H⁻ in a trap: a lower bound from the local energy, built term by term

Electrons 1 and 2 move around a fixed nucleus of charge 1. Their distances from it are a and b, and from each other u, and ∇ acts on the coordinates of both. A harmonic trap of frequency 0.6 pulls both towards the nucleus. E is the ground-state energy. In atomic units
  H = −∇²/2 + V, with V = −1/a − 1/b + 1/u + 9a²/50 + 9b²/50.
A large variational calculation gives E ≈ 0.42664 (computed). The task is to prove a lower bound without a basis set.

Use Hylleraas's coordinates s = a + b, t = a − b and u. Let p = ab, and let c = (a² + b² − u²)/(2ab) be the cosine of the angle at the nucleus. So V = 1/u − s/p + 9s²/100 + 9t²/100, and the configurations are |t| ≤ u ≤ s. The lowest state is unique and has no nodes, so it is a function of s, t and u that is even in t. With Δ = ∇²,
  |∇s|² = 2, |∇t|² = 2, |∇u|² = 2, ∇s·∇t = 0, ∇s·∇u = s(1 − c)/u, ∇t·∇u = t(1 + c)/u, Δs = 2s/p, Δt = −2t/p, Δu = 4/u.

The local energy of φ = exp(−S) is
  W = Hφ/φ = V + ΔS/2 − |∇S|²/2.
For any state ψ of this form, integration by parts gives ⟨ψ|H − W|ψ⟩ = ∫|∇ψ − ψ∇φ/φ|²/2 ≥ 0, so E ≥ inf W (Barta's inequality). Here S must be finite inside the region. It may have cusps, but no kink across a surface, which would add a delta function to W. W is concave in the coefficients of S, so optimizing them is a convex problem with one constraint for each configuration, and only a few constraints are active. Adding a multiple of f to S changes W at the rate Δf/2 − ∇S·∇f. It can raise the best bound by at most its coefficient times the sum of these rates, weighted by the active constraints' Lagrange multipliers. Limits are for ε → 0⁺. Where W diverges, the constraint is that its leading coefficient is not negative, and the rates are those of that coefficient. The rates use the printed coefficients. Multipliers and optimized values are only computed. The multipliers add up to 1, apart from those where W diverges, and negligible ones are left out. “Proved” means that W ≥ the bound, with its denominators cleared, was verified rigorously for all configurations by Bernstein subdivision. Proved bounds are rounded down, and the gaps and their percentages come from the bounds and E as printed.

Start with S = αs + βu + γ(a² + b²), for which
  W = (2β + 1)/u + 6γ − β² + (α − 1)s/p + 9s²/100 + 9t²/100 − (α + γa + γb)² − (γa − γb)² − βs(1 − c)(α + γa + γb)/u − βt(1 + c)(γa − γb)/u.
With γ = 0.13, β = −0.15 and α = 1.01, E ≥ 0.223 is proved, which leaves a gap of 0.20 to the computed E.
At the optimum, the active constraints are:
  (1) s = 2.56, t = 0, u = 2.06 (107° apart as seen from the nucleus): multiplier 0.58
  (2) s = 2.14, t = 1.52, u = 1.52 (in line on the same side of the nucleus): multiplier 0.42
Constraint (1) lies on t = 0, where
  W = −β²(s² − u²)/s² + 4(α − 1)/s + (2β + 1)/u + 6γ + 9s²/100 − (α + βu/s + γs)².

Each new term comes from a scan of simple ones, with constants sized from the variational wave function. Every candidate in turn is added, with all the coefficients roughly optimized, and one is picked by how much of the gap it closes, with a penalty for a long Δf. The other candidates shown are sampled afterwards, favouring those that gain, but leaving out any that beat it or nearly tie. Pairs of the candidates shown are tried too, though some may be skipped. A pair is kept only if it looks clearly better than those tried that include the term picked and have no tiny coefficient. The search also tries dropping a term that it added earlier, or changing any constant in it. These tries are reported only when they are adopted.

Round 1. About 90 candidates are tried for a term δf, including these:
  f = t²u/s², Δf = 4t²(1 + 2c)/(s²u) + 4u/s² + 12t²u/s⁴ − 8t²u/(s²p).
  f = t⁴/(10 + s)³, Δf = 24t²/(10 + s)³ − 8t⁴/(p(10 + s)³) − 6st⁴/(p(10 + s)⁴) + 24t⁴/(10 + s)⁵.
  f = u²/(2 + s²), Δf = 12/(2 + s²) − 8s²(1 − c)/(2 + s²)² − 4u²/(2 + s²)² − 4s²u²/(p(2 + s²)²) + 16s²u²/(2 + s²)³.
  f = t²/(s + u), Δf = 4/(s + u) − 4t²/(p(s + u)) − 4t²(2 + c)/(u(s + u)²) − 2st²/(p(s + u)²) + 4st²(1 − c)/(u(s + u)³) + 8t²/(s + u)³.
  f = 1/(10 + s + u), Δf = −4/(u(10 + s + u)²) − 2s/(p(10 + s + u)²) + 8/(10 + s + u)³ + 4s(1 − c)/(u(10 + s + u)³).
  f = s²/(10 + s), Δf = 4/(10 + s) + 4s²/(p(10 + s)) − 8s/(10 + s)² − 2s³/(p(10 + s)²) + 4s²/(10 + s)³.
  f = t²/(2 + s), Δf = 4/(2 + s) − 4t²/(p(2 + s)) − 2st²/(p(2 + s)²) + 4t²/(2 + s)³.
With all the coefficients optimized again:
  f | rates at (1), (2) | weighted sum | best δ | bound
  t²u/s² | 0.63, −0.045 | 0.35 | no gain (meaning under about 1% of what is left to gain)
  t⁴/(10 + s)³ | 0, −0.0069 | −0.0029 | −2.3 | 0.233
  u²/(2 + s²) | −0.16, 0.79 | 0.24 | 0.066 | 0.239
  t²/(s + u) | 0.43, −2.4 | −0.76 | −0.11 | 0.307
  1/(10 + s + u) | 0.0106, −0.0114 | 0.0014 | 3.9 | 0.233
  s²/(10 + s) | −0.22, 0.50 | 0.082 | 0.053 | 0.232
  t²/(2 + s) | 0.44, −1.7 | −0.46 | −0.022 | 0.235
Keep t²/(s + u), so that S = αs + βu + γ(a² + b²) + δt²/(s + u).
With δ = −0.11, γ = 0.18, β = −0.18 and α = 0.87, E ≥ 0.304 is proved, which leaves a gap of 0.12.
At the optimum, the active constraints are:
  (1) s = 2.54, t = 0.02, u = 1.78 (89° apart as seen from the nucleus): multiplier 0.9
  (2) s = 2.12, t = 1.46, u = 1.46 (in line on the same side of the nucleus): multiplier 0.1
  (3) s = 1.6ε, t = ε, u = 1.6ε (both at the nucleus, in line on opposite sides of the nucleus): εW → 160α/39 + 5β/4 − 50165δ/39936 − 1085/312, multiplier 0.15
Constraint (2) lies on u = t, where
  W = (2β + 1)/t + 6γ + 9s²/100 + 9t²/100 + 2δ/(s + t) − 6δt/(s + t)² − 8δt²/((s + t)²(s − t)) + 4δt²/(s + t)³ − 4δst²/((s + t)³(s − t)) + 4(α − 1)s/(s² − t²) − (α + 0.5γ(s + t) + 0.5γ(s − t) − δt²/(s + t)²)² − (β + 0.5γ(s + t) − 0.5γ(s − t) + 2δt/(s + t) − δt²/(s + t)²)².

Round 2. About 90 candidates are tried for a term ηf, including these:
  f = t²/(0.5 + u), Δf = 4/(0.5 + u) − 4t²/(p(0.5 + u)) − 4t²(2 + c)/(u(0.5 + u)²) + 4t²/(0.5 + u)³.
  f = ln(5 + s²), Δf = 4/(5 + s²) + 4s²/(p(5 + s²)) − 8s²/(5 + s²)².
  f = a²/(3 + a) + b²/(3 + b), Δf = 6/(3 + a) − 6a/(3 + a)² + 2a²/(3 + a)³ + 6/(3 + b) − 6b/(3 + b)² + 2b²/(3 + b)³.
  f = ln(1 + a) + ln(1 + b), Δf = 2/(a(1 + a)) − 1/(1 + a)² + 2/(b(1 + b)) − 1/(1 + b)².
  f = t²/u, Δf = −4t²(1 + c)/u³ + 4/u − 4t²/(up).
  f = 1/(1 + s + u), Δf = −4/(u(1 + s + u)²) − 2s/(p(1 + s + u)²) + 8/(1 + s + u)³ + 4s(1 − c)/(u(1 + s + u)³).
  f = t²/(1 + s), Δf = 4/(1 + s) − 4t²/(p(1 + s)) − 2st²/(p(1 + s)²) + 4t²/(1 + s)³.
With all the coefficients optimized again:
  f | rates at (1), (2), (3) | weighted sum | best η | bound
  t²/(0.5 + u) | 0.88, −4.4, 0 | 0.35 | no gain
  ln(5 + s²) | −0.39, 0.48, 0 | −0.30 | −0.24 | 0.337
  a²/(3 + a) + b²/(3 + b) | −0.19, 0.22, 0 | −0.15 | −0.31 | 0.340
  ln(1 + a) + ln(1 + b) | −0.56, 0.73, 4.1 | 0.18 | 0.24 | 0.338
  t²/u | 1.12, −6.34, −1.96 | 0.08 | no gain
  1/(1 + s + u) | 0.088, −0.073, −5.4 | −0.74 | −0.090 | 0.322
  t²/(1 + s) | 0.56, −1.8, 0 | 0.32 | no gain
Keep a²/(3 + a) + b²/(3 + b), so that S = αs + βu + γ(a² + b²) + δt²/(s + u) + η(a²/(3 + a) + b²/(3 + b)).
With η = −0.3, δ = −0.13, γ = 0.24, β = −0.156 and α = 0.863, E ≥ 0.337 is proved, which leaves a gap of 0.090.
At the optimum, the active constraints are:
  (1) s = 2.8, t = 0, u = 2 (91° apart as seen from the nucleus): multiplier 0.46
  (2) s = 2.67, t = 1.71, u = 1.71 (in line on the same side of the nucleus): multiplier 0.29
  (3) s = 1.11, t = 0.29, u = 1.11 (in line on opposite sides of the nucleus): multiplier 0.25
  (4) s = ε, t = 0, u = ε (both at the nucleus, in line on opposite sides of the nucleus): εW → 4α + 2β + δ − 3, multiplier 0.015

Round 3. About 80 candidates are tried for a term ζf, including these:
  f = u²/(10 + s)², Δf = 12/(10 + s)² − 8s(1 − c)/(10 + s)³ − 4su²/(p(10 + s)³) + 12u²/(10 + s)⁴.
  f = u³/s, Δf = 6u(3 + c)/s + 4u³/s³ − 2u³/(sp).
  f = ln(2 + u), Δf = 4/(u(2 + u)) − 2/(2 + u)².
  f = t²/(0.5 + u).
  f = t²/(3 + u²), Δf = 4/(3 + u²) − 4t²/(p(3 + u²)) − 4t²(5 + 2c)/(3 + u²)² + 16t²u²/(3 + u²)³.
With all the coefficients optimized again:
  f | rates at (1), (2), (3), (4) | weighted sum | best ζ | bound
  u²/(10 + s)² | −0.0041, 0.034, 0.0068, 0 | 0.0097 | 3.0 | 0.352
  u³/s | 1.2, 7.6, −0.26, 0 | 2.7 | no gain
  ln(2 + u) | −0.23, 0.18, −0.098, 1 | −0.063 | −0.82 | 0.363
  t²/(0.5 + u) | 0.8, −3.4, 0.90, 0 | −0.39 | −0.022 | 0.345
  t²/(3 + u²) | 0.29, −1.5, 0.33, 0 | −0.22 | −0.059 | 0.348
Keep ln(2 + u), so that S = αs + βu + γ(a² + b²) + δt²/(s + u) + η(a²/(3 + a) + b²/(3 + b)) + ζ ln(2 + u).
With ζ = −0.8, η = −0.77, δ = −0.13, γ = 0.29, β = 0.043 and α = 0.961, E ≥ 0.362 is proved, which leaves a gap of 0.065.
At the optimum, the active constraints are:
  (1) s = 1.9, t = 0, u = 1.9 (in line on opposite sides of the nucleus): multiplier 0.53
  (2) s = 2.58, t = 1.48, u = 1.48 (in line on the same side of the nucleus): multiplier 0.42
  (3) s = 5.2, t = 0, u = 5.2 (in line on opposite sides of the nucleus): multiplier 0.05
  (4) s = ε, t = 0, u = ε (both at the nucleus, in line on opposite sides of the nucleus): εW → 4α + 2β + δ + ζ − 3, multiplier 0.072
Constraint (1) lies on s = u, t = 0, where
  W = (4α + 2β + δ − 3)/u + 6γ + 9u²/100 + 2ζ/(u(2 + u)) − ζ/(2 + u)² + 6η/(3 + 0.5u) − 3ηu/(3 + 0.5u)² + ηu²/(2(3 + 0.5u)³) − (α + β + γu + ζ/(2 + u) + ηu/(3 + 0.5u) − 0.25ηu²/(3 + 0.5u)²)².

Round 4. About 80 candidates are tried for a term κf, including these:
  f = t²/(10 + s)², Δf = 4/(10 + s)² − 4t²/(p(10 + s)²) − 4st²/(p(10 + s)³) + 12t²/(10 + s)⁴.
  f = t²/u.
  f = ln(10 + u²), Δf = 12/(10 + u²) − 8u²/(10 + u²)².
  f = ln(0.2 + t²), Δf = 4/(0.2 + t²) − 4t²/(p(0.2 + t²)) − 8t²/(0.2 + t²)².
  f = t²/(1 + s)², Δf = 4/(1 + s)² − 4t²/(p(1 + s)²) − 4st²/(p(1 + s)³) + 12t²/(1 + s)⁴.
  f = ln(1 + s + u), Δf = 4/(u(1 + s + u)) + 2s/(p(1 + s + u)) − 4/(1 + s + u)² − 2s(1 − c)/(u(1 + s + u)²).
With all the coefficients optimized again:
  f | rates at (1), (2), (3), (4) | weighted sum | best κ | bound
  t²/(10 + s)² | 0.014, −0.012, 0.0087, 0 | 0.0028 | 3.3 | 0.369
  t²/u | 1.1, −4.1, 0.38, 2 | −0.98 | −0.061 | 0.394
  ln(10 + u²) | −0.21, 0.42, −0.96, 0 | 0.017 | 0.11 | 0.365
  ln(0.2 + t²) | 10, −2.4, 10, 0 | 4.8 | 0.00043 | 0.364
  t²/(1 + s)² | 0.24, −0.042, 0.052, 0 | 0.11 | 0.42 | 0.400
  ln(1 + s + u) | −0.37, 0.094, −0.58, 6 | 0.25 | 0.24 | 0.371
Keep t²/(1 + s)², so that S = αs + βu + γ(a² + b²) + δt²/(s + u) + η(a²/(3 + a) + b²/(3 + b)) + ζ ln(2 + u) + κt²/(1 + s)².
With κ = 0.43, ζ = −0.86, η = −0.88, δ = −0.255, γ = 0.296, β = 0.034 and α = 1.013, E ≥ 0.398 is proved, which leaves a gap of 0.029.
At the optimum, the active constraints are:
  (1) s = 2.07, t = 0.87, u = 1.34 (66° apart as seen from the nucleus): multiplier 0.687
  (2) s = 2.8, t = 0, u = 2.8 (in line on opposite sides of the nucleus): multiplier 0.3
  (3) s = 1.4, t = 1.3, u = 1.4 (in line on opposite sides of the nucleus): multiplier 0.007
  (4) s = 14, t = 0, u = 14 (in line on opposite sides of the nucleus): multiplier 0.006
  (5) s = ε, t = 0, u = ε (both at the nucleus, in line on opposite sides of the nucleus): εW → 4α + 2β + δ + ζ − 3, multiplier 0.043

Round 5. About 80 candidates are tried for a term νf, including these:
  f = u²/(1 + s)³, Δf = 12/(1 + s)³ − 12s(1 − c)/(1 + s)⁴ − 6su²/(p(1 + s)⁴) + 24u²/(1 + s)⁵.
  f = ln(0.5 + u), Δf = 4/(u(0.5 + u)) − 2/(0.5 + u)².
  f = u/(1 + s)², Δf = 4/(u(1 + s)²) − 4s(1 − c)/(u(1 + s)³) − 4su/(p(1 + s)³) + 12u/(1 + s)⁴.
  f = t²/(2 + u)², Δf = 4/(2 + u)² − 4t²/(p(2 + u)²) − 8t²(2 + c)/(u(2 + u)³) + 12t²/(2 + u)⁴.
With all the coefficients optimized again:
  f | rates at (1), (2), (3), (4), (5) | weighted sum | best ν | bound
  u²/(1 + s)³ | 0.13, −0.068, −3.5, 0.027, 0 | 0.045 | 0.036 | 0.4007
  ln(0.5 + u) | 0.076, −0.62, −0.54, −0.59, 4 | 0.031 | 0.028 | 0.4002
  u/(1 + s)² | 0.096, −0.0082, −3.9, 0.032, 2 | 0.12 | 0.057 | 0.4043
  t²/(2 + u)² | −0.053, 0.087, −4.1, 0.0078, 0 | −0.039 | −0.41 | 0.4098
Keep t²/(2 + u)², so that S = αs + βu + γ(a² + b²) + δt²/(s + u) + η(a²/(3 + a) + b²/(3 + b)) + ζ ln(2 + u) + κt²/(1 + s)² + νt²/(2 + u)².
With ν = −0.4, κ = 0.16, ζ = −0.85, η = −0.71, δ = −0.055, γ = 0.284, β = 0.023 and α = 0.9648, E ≥ 0.4092 is proved, which leaves a gap of 0.017.
At the optimum, the active constraints are:
  (1) s = 2.03, t = 0.69, u = 1.3 (70° apart as seen from the nucleus): multiplier 0.74
  (2) s = 3.1, t = 2, u = 3.1 (in line on opposite sides of the nucleus): multiplier 0.18
  (3) s = 3.8, t = 0, u = 3.8 (in line on opposite sides of the nucleus): multiplier 0.08
  (4) s = 0.6 + ε, t = 0.6, u = 0.6 (electron 2 at the nucleus, in line on the same side of the nucleus): εW → 2α − 5δ/2 − 165κ/128 − 60ν/169 − 2, multiplier 0.051
  (5) s = ε, t = 0, u = ε (both at the nucleus, in line on opposite sides of the nucleus): εW → 4α + 2β + δ + ζ − 3, multiplier 0.035

Round 6. About 55 candidates are tried for a term τf, including these:
  f = u²/(1 + s)³.
  f = u², Δf = 12.
  f = t²/(10 + s + u), Δf = 4/(10 + s + u) − 4t²/(p(10 + s + u)) − 4t²(2 + c)/(u(10 + s + u)²) − 2st²/(p(10 + s + u)²) + 4st²(1 − c)/(u(10 + s + u)³) + 8t²/(10 + s + u)³.
  f = u/(2 + s)², Δf = 4/(u(2 + s)²) − 4s(1 − c)/(u(2 + s)³) − 4su/(p(2 + s)³) + 12u/(2 + s)⁴.
With all the coefficients optimized again:
  f | rates at (1), (2), (3), (4), (5) | weighted sum | best τ | bound
  u²/(1 + s)³ | 0.12, −0.14, −0.011, −0.33, 0 | 0.046 | 0.12 | 0.4137
  u² | 3.7, −11, −16, 0, 0 | −0.52 | −0.0025 | 0.4104
  t²/(10 + s + u) | 0.066, −0.36, 0.11, −0.22, 0 | −0.018 | no gain
  u/(2 + s)² | 0.038, −0.059, 0.0015, −0.14, 0.5 | 0.028 | 0.41 | 0.4146
Keep u/(2 + s)², so that S = αs + βu + γ(a² + b²) + δt²/(s + u) + η(a²/(3 + a) + b²/(3 + b)) + ζ ln(2 + u) + κt²/(1 + s)² + νt²/(2 + u)² + τu/(2 + s)².
With τ = 0.4, ν = −0.4, κ = 0.11, ζ = −0.96, η = −0.71, δ = −0.037, γ = 0.2827, β = 0.0316 and α = 0.981, E ≥ 0.4142 is proved, which leaves a gap of 0.012.

In all, S = 0.981s + 0.0316u + 0.2827(a² + b²) − 0.037t²/(s + u) − 0.71(a²/(3 + a) + b²/(3 + b)) − 0.96 ln(2 + u) + 0.11t²/(1 + s)² − 0.4t²/(2 + u)² + 0.4u/(2 + s)²
gives E ≥ 0.4142. The gap is 6.1% of the first one. Optimized, all the terms give 0.4146, and leaving out one that was added earlier would give:
  without t²/(s + u): 0.4108
  without a²/(3 + a) + b²/(3 + b): 0.343
  without ln(2 + u): 0.361
  without t²/(1 + s)²: 0.403
  without t²/(2 + u)²: 0.404